Ground-state phase diagram of the hard-core lattice gas on the breathing kagome lattice

The infinite breathing kagome lattice has sites (0,0), (2,0), (0,2), repeated with periods (5,0) and (0,5), with metric R² = x² + xy + y². Each site has an occupation n = 0 or 1, and H = Σ V nᵢnⱼ − Σ μ nᵢ, counting each pair once, with couplings labelled by symmetry class. No two particles may form a pair of class 1 or 2.

class | R² | example | pairs per site
1 | 4 | (0,0) to (2,0) | 1
2 | 9 | (−3,0) to (0,0) | 1
3 | 19 | (−3,0) to (0,2) | 2
4 | 25 | (0,0) to (5,0) | 2
4′ | 25 | (0,2) to (5,2) | 1

Bound the ground-state energy per site, E₀, for all real V₃, V₄, V₄′ and μ.

With spatial averages θ = ⟨n⟩ and P = ⟨nᵢnⱼ⟩, the energy per site is E = −μθ + 2V₃P₃ + 2V₄P₄ + V₄′P₄′. An inequality that holds in every state of a small cluster can be averaged over all the cluster's symmetry images. That makes it a linear constraint on these moments in any configuration, periodic or not. Below, a, b, c, … are the values on a cluster's sites, in order, and brackets give the classes of their pairs.

On the triangle a (0,0), b (5,0), c (0,2) [ac excluded; bc in class 3; ab in 4], the integer N = a−b+c has ⟨N⟩ = θ and ⟨N²⟩ = 3θ − 2P₃ − 2P₄, so N(N−1) ≥ 0 gives L₁ = θ − P₃ − P₄ ≥ 0.
On the triangle a (0,0), b (−5,2), c (0,2) [ac excluded; ab in 3; bc in 4′], (a−b+c)(a−b+c−1) ≥ 0 gives L₂ = θ − P₃ − P₄′ ≥ 0.
On (0,0), (5,0), (0,5) [ab, ac in 4; bc in 4′], (b+c−a)(b+c−a−1) ≥ 0 gives L₃ = θ − 2P₄ + P₄′ ≥ 0.
On a (0,−3), b (−3,0), c (0,0), d (2,0), e (0,2) [ab, ac, bc, cd, ce, de excluded; ad, be in 3; ae, bd in 4], N = a+b+c+d+e has ⟨N⟩ = 5θ and ⟨N²⟩ = 5θ + 4P₃ + 4P₄, so (N−1)(N−2) ≥ 0 gives L₄ = 1 − 5θ + 2P₃ + 2P₄ ≥ 0.
On a (2,0), b (5,0), c (0,2), d (5,2), e (0,5), f (2,5) [ab, ac, bd, ce, df, ef excluded; ad, ae, bc, bf, cf, de in 3; af, be, cd in 4′], N = a+b+c+d+e+f has ⟨N⟩ = 6θ and ⟨N²⟩ = 6θ + 12P₃ + 6P₄′, so (N−1)(N−2) ≥ 0 gives L₅ = 1 − 6θ + 6P₃ + 3P₄′ ≥ 0.
On a (0,−5), b (0,−3), c (−5,0), d (−3,0), e (0,0), f (2,0), g (−5,2), k (0,2), add these lines, whose means follow the arrows:
  a − (b + d + e + f) → −3θ
  bf − ad → 0, in class 3
  bg + ce + df → 3P₄
  −gk − 2ac → −3P₄′
  af − ag → 0, in a further class 5, with R² = 39
Over 39 allowed states the least sum is −1, so L₆ = 1 − 3θ + 3P₄ − 3P₄′ ≥ 0.
On a (5,−3), b (0,0), c (2,0), d (5,0), e (7,0), f (0,2), g (5,2), k (0,5), l (2,5), m (0,7), add:
  m − 2(b + e) − 3(a + c + d + f + g) → −18θ
  3(ab + ae + cg + df) → 12P₃
  3(af + ag + bd + ce) → 12P₄
  3fg → 3P₄′
  2(bg + ef) − (bl + cm + dm + ek) → 0, in class 5
  2be − (bm + em) → 0, in a further class 6′, with R² = 49
Over 82 allowed states the least sum is −3, so L₇ = 1 − 6θ + 4P₃ + 4P₄ + P₄′ ≥ 0.
On a (5,−3), b (0,0), c (2,0), d (5,0), e (7,0), f (10,0), g (0,2), k (5,2), l (−3,5), m (0,5), o (2,5), p (5,5), r (7,5), s (0,7), t (5,7), u (0,10), add:
  c + g − (a + d + f + l + m + r + t + u) − 2(e + p + s) − 3(k + o) → −18θ
  2(ae + ep + ls + ps) + ab + bl + do + fk + km + kr + ot + ou − (ck + cm + dg + go) → 12P₃
  2(eo + ks) + ak + df + dp + kt + lo + mp + mu + or → 12P₄
  −2(co + dm + gk) → −6P₄′
  dr + et + mt + rs − (bk + bo + cs + eg) → 0, in class 5
  af + fo + ku + lu − (am + cp + dl + gp) → 0, in a further class 6, with R² = 49
Over 1,256 allowed states the least sum is −4, so L₈ = 2 − 9θ + 6P₃ + 6P₄ − 3P₄′ ≥ 0.

These, with the obvious P₃ ≥ 0, P₄ ≥ 0 and P₄′ ≥ 0, enclose a polytope with 12 vertices. As E is linear, its least value at a vertex bounds E₀ from below.

vertex | k with Lₖ = 0 | θ | P₃ | P₄ | P₄′ | E
I | 1, 2, 3, 4, 5, 6, 8 | 1/3 | 0 | 1/3 | 1/3 | (2V₄ + V₄′ − μ)/3
II | 1, 2, 3 | 0 | 0 | 0 | 0 | 0
III | 1, 3, 4, 5 | 1/3 | 1/6 | 1/6 | 0 | (V₃ + V₄ − μ)/3
IV | 3, 5 | 1/6 | 0 | 1/12 | 0 | (V₄ − μ)/6
V | 2, 6, 8 | 1/6 | 0 | 0 | 1/6 | (V₄′ − μ)/6
VI | 1, 2, 4, 6 | 1/3 | 1/3 | 0 | 0 | (2V₃ − μ)/3
VII | 4, 5, 7, 8 | 2/9 | 0 | 1/18 | 1/9 | (V₄ + V₄′ − 2μ)/9
VIII | 4, 7 | 1/4 | 1/8 | 0 | 0 | (V₃ − μ)/4
IX | 5, 7 | 1/6 | 0 | 0 | 0 | −μ/6
X | 4, 5, 7 | 1/4 | 1/12 | 1/24 | 0 | (2V₃ + V₄ − 3μ)/12
XI | 4, 6, 7, 8 | 2/9 | 1/18 | 0 | 1/9 | (V₃ + V₄′ − 2μ)/9
XII | 7, 8 | 5/27 | 0 | 0 | 1/9 | (3V₄′ − 5μ)/27

Periodic structures realize these:
I: particles only where x + y ≡ 0 mod 5 (3-site cell).
II: the empty lattice.
III: particles only where 2x + y ≡ 0, 9 mod 10 (6-site cell).
IV: particles only where 2x + y ≡ 0 mod 10 (6-site cell).
V: particles only where y ≡ 2 mod 10 (6-site cell).
VI: particles only where x − y ≡ 0, 7, 8 mod 15 (9-site cell).
VII: particles only where 3x + y ≡ 1, 2 mod 15 (9-site cell).
VIII: particles only at (0,0), (5,2), (−3,5), with periods (10,0), (0,10) (12-site cell).
IX: particles only where x − y ≡ 2, 13 mod 20 (12-site cell).
X: particles only at (5,−8), (−3,−5), (0,0), (5,2), (0,5), (2,10), with periods (10,0), (−10,20) (24-site cell).
XI: particles only at (−3,−5), (5,−5), (0,0), (−5,2), (5,2), (−3,5), with periods (15,0), (0,15) (27-site cell).
XII: particles only at (0,0), (7,0), (−5,7), (0,7), (5,7), with periods (15,0), (0,15) (27-site cell).

As all 12 are realized, the bound is always exact. A realized vertex is a ground state wherever no adjacent vertex (in brackets) is lower, for example:
X: 2V₃ + 3V₄ ≥ μ (III), V₄ + 4V₄′ + μ ≥ 6V₃ (VII), V₃ ≥ V₄ (VIII), μ ≥ 2V₃ + V₄ (IX).
XI: 6V₄ + 2V₄′ ≥ V₃ + μ (I), V₄′ + μ ≥ 2V₃ (V), 5V₃ ≥ V₄′ + μ (VI), V₄ ≥ V₃ (VII), 5V₃ ≥ 4V₄′ + μ (VIII), μ ≥ 3V₃ (XII).
XII: 3V₄′ + μ ≥ 0 (V), 3V₄ ≥ μ (VII), μ ≥ 6V₄′ (IX), 3V₃ ≥ μ (XI).

The last table starts from the box in which each moment has its own range, and admits the Lₖ by cluster size. It counts the region's vertices and those that a structure realizes. The searches whose results were kept took 0.3 s, with candidate clusters and inequalities already listed.

inequalities | vertices | realized | relative volume
none | 16 | 1 | 2840
up to 3 sites | 7 | 1 | 207
up to 5 sites | 7 | 4 | 1.13
up to 6 sites | 9 | 6 | 1.04
up to 8 sites | 10 | 7 | 1.01
up to 10 sites | 13 | 11 | 1.004
up to 16 sites | 12 | 12 | 1.000